Do 2pπ and 3dσ cross in NBe¹⁰⁺?

An electron in ℝ³ has H = −½Δ − 7/r_A − 4/r_B in atomic units, with A and B fixed R apart. In ξ = (r_A+r_B)/R and η = (r_B−r_A)/R, the level 2pπ has axial angular momentum m = 1, no node in ξ and no node in η, and 3dσ has m = 0, no node in ξ and 2 nodes in η (the names are those of the united atom). Are their energies E(R) ever equal?

Bounds are rounded outwards (lower ones down, upper ones up). The column "apart by at least" and the percentage come from the printed bounds.

2pπ starts from charge 11's 2p as −121/8 + (847/30)R². At large R, 2pπ becomes A's n = 2 parabolic state with n₁ = 0, n₂ = 0, at −49/8. There it is about −49/8 − 4/R.
3dσ starts from charge 11's 3d as −121/18 − 2.390R². 1sσ, 2pσ and 3dσ never cross, so at large R they end at −49/2 (n = 1 on A), −8 (n = 1 on B) and −49/8 (n = 2 on A), 3dσ with parabolic numbers n₁ = 0, n₂ = 1. There it is about −49/8 − 4/R − 12/(7R²).
These series put 2pπ lower at small R and 3dσ lower at large R.

With E = −2p²/R², 2r_Ar_B(H−E) is the sum of X = −∂(ξ²−1)∂ + m²/(ξ²−1) + p²(ξ²−1) − 11Rξ on ξ > 1 and Y = −∂(1−η²)∂ + m²/(1−η²) + p²(1−η²) − 3Rη on |η| < 1. 2pπ pairs X's lowest eigenvalue α with Y's lowest β, and 3dσ the lowest with the third. As α + β grows with p and vanishes at the level, a level is above a trial energy exactly when its α + β > 0 there. On Laguerre and Legendre series, X and Y are diagonal plus a sum of squares. Dropping the squares beyond a cut gives exact floors under α and β, and zeroing the coefficients beyond it gives ceilings.
At R = 1 and p = 2.2, 2pπ has α ≤ −5.3 and β ≤ 5.1, so α + β ≤ −0.2; 3dσ has α ≥ −8.4 and β ≥ 8.5, so α + β ≥ 0.1. So 2pπ < −2(2.2/1)² < 3dσ.
At R = 1.5 and p = 3.2, 2pπ has α ≥ −7.0 and β ≥ 7.6, so α + β ≥ 0.6; 3dσ has α ≤ −11.8 and β ≤ 11.6, so α + β ≤ −0.2. So 3dσ < −2(3.2/1.5)² < 2pπ.
Hence they cross between 1 and 1.5. At 1.5, cuts at N Laguerre and L Legendre terms give:
N | L | 3dσ | 2pπ | apart by at least | time
2 | 4 | [−11.2, −8.8] | [−9.4, −8.7] | overlap | 10 ms
2 | 6 | [−9.56, −9.35] | [−8.74, −8.73] | 0.61 | 9 ms
2 | 8 | [−9.376, −9.370] | [−8.735, −8.734] | 0.635 | 10 ms

Bisecting [1, 1.5], with cuts that enclose each level to 1/30 of their difference before rounding:
R | 2pπ | 3dσ | lower | N, L (each the larger of the two levels')
1.2 | [−9.36, −9.35] | [−9.59, −9.57] | 3dσ | 3, 7
1.1 | [−9.622, −9.620] | [−9.537, −9.535] | 2pπ | 3, 7
1.15 | [−9.483, −9.482] | [−9.569, −9.566] | 3dσ | 3, 7
1.12 | [−9.565, −9.564] | [−9.551, −9.549] | 2pπ | 3, 8
1.14 | [−9.510, −9.509] | [−9.562, −9.561] | 3dσ | 3, 8
1.13 | [−9.538, −9.536] | [−9.557, −9.556] | 3dσ | 3, 8
1.125 | [−9.5504, −9.5503] | [−9.5532, −9.5531] | 3dσ | 3, 9
1.122 | [−9.5587, −9.5586] | [−9.5515, −9.5512] | 2pπ | 3, 8
A crossing lies in [1.122, 1.125], a range of 0.27%. The product RE falls as R grows, by the virial theorem, so the energy there is between 1.125×(−9.5504)/1.122 ≥ −9.576 and 1.122×(−9.5586)/1.125 ≤ −9.533, using long cuts for 2pπ's floor at 1.125 and its ceiling at 1.122.

There, uncertified, 2pπ has kinetic energy 6.44, ⟨ξ⟩ = 1.49 and ⟨η⟩ = 0.46 in its eigenfunctions of X and Y, and 3dσ has 10.26, 1.28 and 0.01, so the slopes differ by 3.82/1.12 ≈ 3.4.

Since RE falls, on a stretch [x, y] the difference 2pπ − 3dσ is at least (y × 2pπ's floor at y − x × 3dσ's ceiling at x)/y:
on [2.903, 3], (2.903×7.74 − 3×7.45)/3 ≥ 0.0397;
on [2.81, 2.903], (2.81×7.81 − 2.903×7.49)/2.903 ≥ 0.0698;
on [2.71, 2.81], (2.71×7.88 − 2.81×7.54)/2.81 ≥ 0.0595;
on [2.6, 2.71], (2.6×7.97 − 2.71×7.59)/2.71 ≥ 0.0564;
on [2.48, 2.6], (2.48×8.08 − 2.6×7.65)/2.6 ≥ 0.0570;
on [2.36, 2.48], (2.36×8.21 − 2.48×7.72)/2.48 ≥ 0.0927;
on [2.23, 2.36], (2.23×8.35 − 2.36×7.8)/2.36 ≥ 0.0900;
on [1.5, 1.53], (1.5×9.37 − 1.53×8.69)/1.53 ≥ 0.496.
With 5 more such stretches, not shown, that excludes a crossing from 1.5 to 3.